Two-dimensional H in a trap and in an electric field of 30: finding a lower bound with a short, complete proof

An electron moves in the xz plane at distance r from a nucleus of charge 1 fixed at the origin. A harmonic trap of frequency 10 is centred on the origin. An electric field of 30 is parallel to z. E is the ground-state energy. In atomic units
  H = −∇²/2 + V, with V = −1/r + 30z + 50r².
A large variational calculation gives a computed E, which guides the searches but is not used in the proofs. The task is to prove a lower bound without a basis set, and to find an upper bound.

The configurations are |z| ≤ r. The lowest state is unique and has no nodes, so it is a function of r and z. With Δ = ∇²,
  |∇r|² = 1, |∇z|² = 1, ∇r·∇z = z/r, Δr = 1/r, Δz = 0.

The local energy of φ = exp(−S) is
  W = Hφ/φ = V + ΔS/2 − |∇S|²/2.
For any state ψ of this form, integration by parts gives ⟨ψ|H − W|ψ⟩ = ∫|∇ψ − ψ∇φ/φ|²/2 ≥ 0, so E ≥ inf W (Barta's inequality). Here S must be finite inside the region. It may have cusps, but no kink across a line, which would add a delta function to W. To be checked by hand, the proof must be short, so allow at most 15 terms in the numerator of W minus a constant, as one fraction in r and z. Limits are for ε → 0⁺. Proved bounds are rounded outwards.

A beam search adds simple terms to S one at a time, within that limit, with constants sized from the variational calculation. At each step it keeps up to three forms of S, judged by their gap to the computed E and the length of the numerator, and in all it tries about 60. The steps below retrace the winning form, and show in hindsight that all but the last fall short of the final bound. Each new term is compared with others that are picked afterwards, from those that do clearly worse, or from the best few of those that are too long for the search.

Start with S = αr + βz, for which
  W = (α − 2)/(2r) − α²/2 − β²/2 − αβz/r + 30z + 50r².
A search over simple configurations finds one that bounds inf W from above.
  At r = 0.25, z = −0.15 (at 127° to +z), W is W₁ = −α²/2 + 3αβ/5 − β²/2 + 2α − 43/8.
So inf W ≤ W₁ = −9/4 − (5α − 3β − 10)²/50 − (8β − 15)²/200. Whatever the coefficients, that is at most −2.2.

Some candidates for a term γf, with all the coefficients optimized (computed):
  f | terms in the numerator | best γ | inf W
  z³/(0.2 + r)² | 34 | 0.40 | −3.3
  z³/r² | 11 | no gain (meaning under about 1% of what is left to gain)
  z²/r | 9 | −0.18 | −3.0
  r² − z² | 8 | 2.5 | −2.4
Another candidate within the limit, r², does better at this step. But the winning form has f = r² − z², for which Δf = 2, so that S = αr + βz + γ(r² − z²) and
  W = (α − 2)/(2r) + γ + 30z + 50r² − (α + 2γr)²/2 − (β − 2γz)²/2 − z(α + 2γr)(β − 2γz)/r.
A search over simple configurations finds a few that bound inf W from above.
  At r = 0.2, z = −0.2 (along −z), W is W₁ = −α²/2 + αβ − β²/2 + 5α/2 + γ − 9.
  At r = 0.3, z = −0.1 (at 109° to +z), W is W₂ = −α²/2 + αβ/3 − 8αγ/15 − β²/2 − 4γ²/25 + 5α/3 + γ − 11/6.
So inf W ≤ W₁/2 + W₂/2 = −α²/2 + 2αβ/3 − 4αγ/15 − β²/2 − 2γ²/25 + 25α/12 + γ − 65/12 = −145/96 − (60α − 40β + 16γ − 125)²/7200 − (50β + 16γ − 125)²/9000 − 2γ²/125. Whatever the coefficients, that is at most −1.5.

Some candidates for a term δf, with all the coefficients optimized (computed):
  f | terms in the numerator | best δ | inf W
  ln(0.5 + r) | 14 | −2.1 | −1.2
  z³/(0.5 + r) | 34 | −3.1 | −1.1
  rz | 10 | −1.2 | −1.9
  z²/r | 13 | 0.14 | −2.3
  z² | 8 | 2.7 | −0.7
  ln(0.3 + r²) | 20 | 1.0 | −1.7
The winning form has f = z², for which Δf = 2, so that S = αr + βz + γ(r² − z²) + δz² and
  W = (α − 2)/(2r) + γ + δ + 30z + 50r² − (α + 2γr)²/2 − (β − 2γz + 2δz)²/2 − z(α + 2γr)(β − 2γz + 2δz)/r.
A search over simple configurations finds a few that bound inf W from above.
  At r = ε, z = −ε (at the origin, along −z), εW tends to C₁ = α/2 − 1, which must not be negative.
  At r = 0.1, z = 0.1 (along +z), W is W₁ = −α²/2 − αβ − αδ/5 − β²/2 − βδ/5 − δ²/50 + 5α + γ + δ − 13/2.
  At r = 0.4, z = −0.2 (at 120° to +z), W is W₂ = −α²/2 + αβ/2 − 3αγ/5 − αδ/5 − β²/2 + 2βδ/5 − 6γ²/25 − 2δ²/25 + 5α/4 + γ + δ − 1/2.
  At r = 0.4, z = −0.4 (along −z), W is W₃ = −α²/2 + αβ − 4αδ/5 − β²/2 + 4βδ/5 − 8δ²/25 + 5α/4 + γ + δ − 13/2.
So inf W ≤ 7W₁/30 + W₂/3 + 13W₃/30 + 7C₁/3 = −α²/2 + 11αβ/30 − αγ/5 − 23αδ/50 − β²/2 + 13βδ/30 − 2γ²/25 − 17δ²/100 + 79α/24 + γ + δ − 41/6, which is concave. Whatever the coefficients, that is at most −0.32.

Some candidates for a term ηf, with all the coefficients optimized (computed):
  f | terms in the numerator | best η | inf W
  z²/r | 13 | −0.076 | −0.44
  ln(0.2 + r + z) | 20 | −0.056 | −0.38
  rz | 10 | 0.88 | −0.16
  z/(0.05 + r²) | 35 | −0.034 | 0.29
  ln(0.5 + r) | 14 | 1.8 | −0.50
The winning form has f = rz, for which Δf = 3z/r, so that S = αr + βz + γ(r² − z²) + δz² + ηrz.
The optimum has α ≈ 2.00, β ≈ 2.05, γ ≈ 3.70, δ ≈ 3.40 and η ≈ 0.876. To leave room to round the coefficients, aim for E ≥ −0.3.

Round the coefficients to fractions one at a time, optimizing the rest again. Repeat with larger denominators, and keep the shortest proof found. With S = 2r + 2z + 56(r² − z²)/15 + 17z²/5 + 13rz/15,
  ∂S/∂r = 2 + 112r/15 + 13z/15
  ∂S/∂z = 2 + 13r/15 − 2z/3
  ΔS = 2/r + 214/15 + 13z/(5r)
Multiply W + 0.3 by D = 450r, which is positive, one part at a time:
  D(V + 0.3) = −450 + 135r + 13500rz + 22500r³
  DΔS/2 = 450 + 3210r + 585z
  D|∇S|²/2 = r(30 + 112r + 13z)² + 2z(30 + 112r + 13z)(30 + 13r − 10z) + r(30 + 13r − 10z)²
    = 1800r + 1800z + 7500r² + 7680rz + 180z² + 12713r³ + 5564r²z − 1633rz² − 260z³
  N = D(W + 0.3) = 1545r − 1215z − 7500r² + 5820rz − 180z² + 9787r³ − 5564r²z + 1633rz² + 260z³
Put z = r − 2rv, with r ≥ 0 and 0 ≤ v ≤ 1. Then
  N = 2rN₁
  N₁ = 165 − 930r + 1215v + 3058r² − 5460rv + 1518r²v − 360rv² + 4826r²v² − 1040r²v³
    Its terms come closest to cancelling near r = 0.41, v = 0.95, so try simple squares, including some that are small there, and choose among them by linear programming:
    = (11 + 240v)(2 − 5r)² + 200v(1 − 2r)² + 30(2 − 6r + rv)² + 56v(1 − 3rv)² + (1 + 81r² + 36rv)(1 − v) + r(1 − v)³(6 + 1622r + 2v + 25rv) + 4r + 5r²v² + 3r²v³ + 2rv⁴ + 25r²v⁴
In the final forms, every term is a product of squares and of factors that are nonnegative in the allowed ranges, so W ≥ −0.3 everywhere, and E ≥ −0.3.

For an upper bound, try ψ = P exp(−S), with S = αr and P a polynomial. With the parameters optimized (computed), a constant polynomial gives 4.67. Add up to three more terms, one at a time, for as long as each closes at least 5% of the gap to the computed E and leaves the working short.
For the first of them, eight candidates are tried. The best, and a few of those that do clearly worse, would give:
  z: 2.40
  rz²: 4.44
  rz: 3.57
  z²: 4.44
Keep z.
The other seven are tried for the next term, and are listed in the same way:
  r²z: 2.11
  rz²: 2.40
  rz: 2.12
  r: 1.81
Keep r.
The other six are tried for the next term, and are listed in the same way:
  r²z: 1.70
  rz²: 1.80
  rz: 1.49
  z²: 1.79
  r²: 1.57
Keep rz.

Take S = 6r and P = 1 − 2z + 5r − 8rz. By the variational principle E ≤ ⟨WP² + |∇P|²/2⟩/⟨P²⟩, where ⟨X⟩ is the mean of X with weight exp(−2S). Here
  W = V + ΔS/2 − |∇S|²/2 = 2/r − 18 + 30z + 50r²
  P² = 1 + 10r − 4z + 25r² − 36rz + 4z² − 80r²z + 32rz² + 64r²z²
  |∇P|²/2 = 29/2 − 10z/r + 16r + 16z²/r − 80z + 32r² + 96z²
Averaged over directions, z → 0, z² → r²/2 and z³ → 0. The radial integral has the weight r, with r from 0 to ∞. Every integrand is then a polynomial times an exponential, and ∫rⁿ exp(−kr) = n!/kⁿ⁺¹.
With the exact means, ⟨P²⟩ = 907/216 and ⟨WP² + |∇P|²/2⟩ ≈ 6.383, which proves E ≤ 1.53.

Together, −0.3 ≤ E ≤ 1.53, a window of 1.83.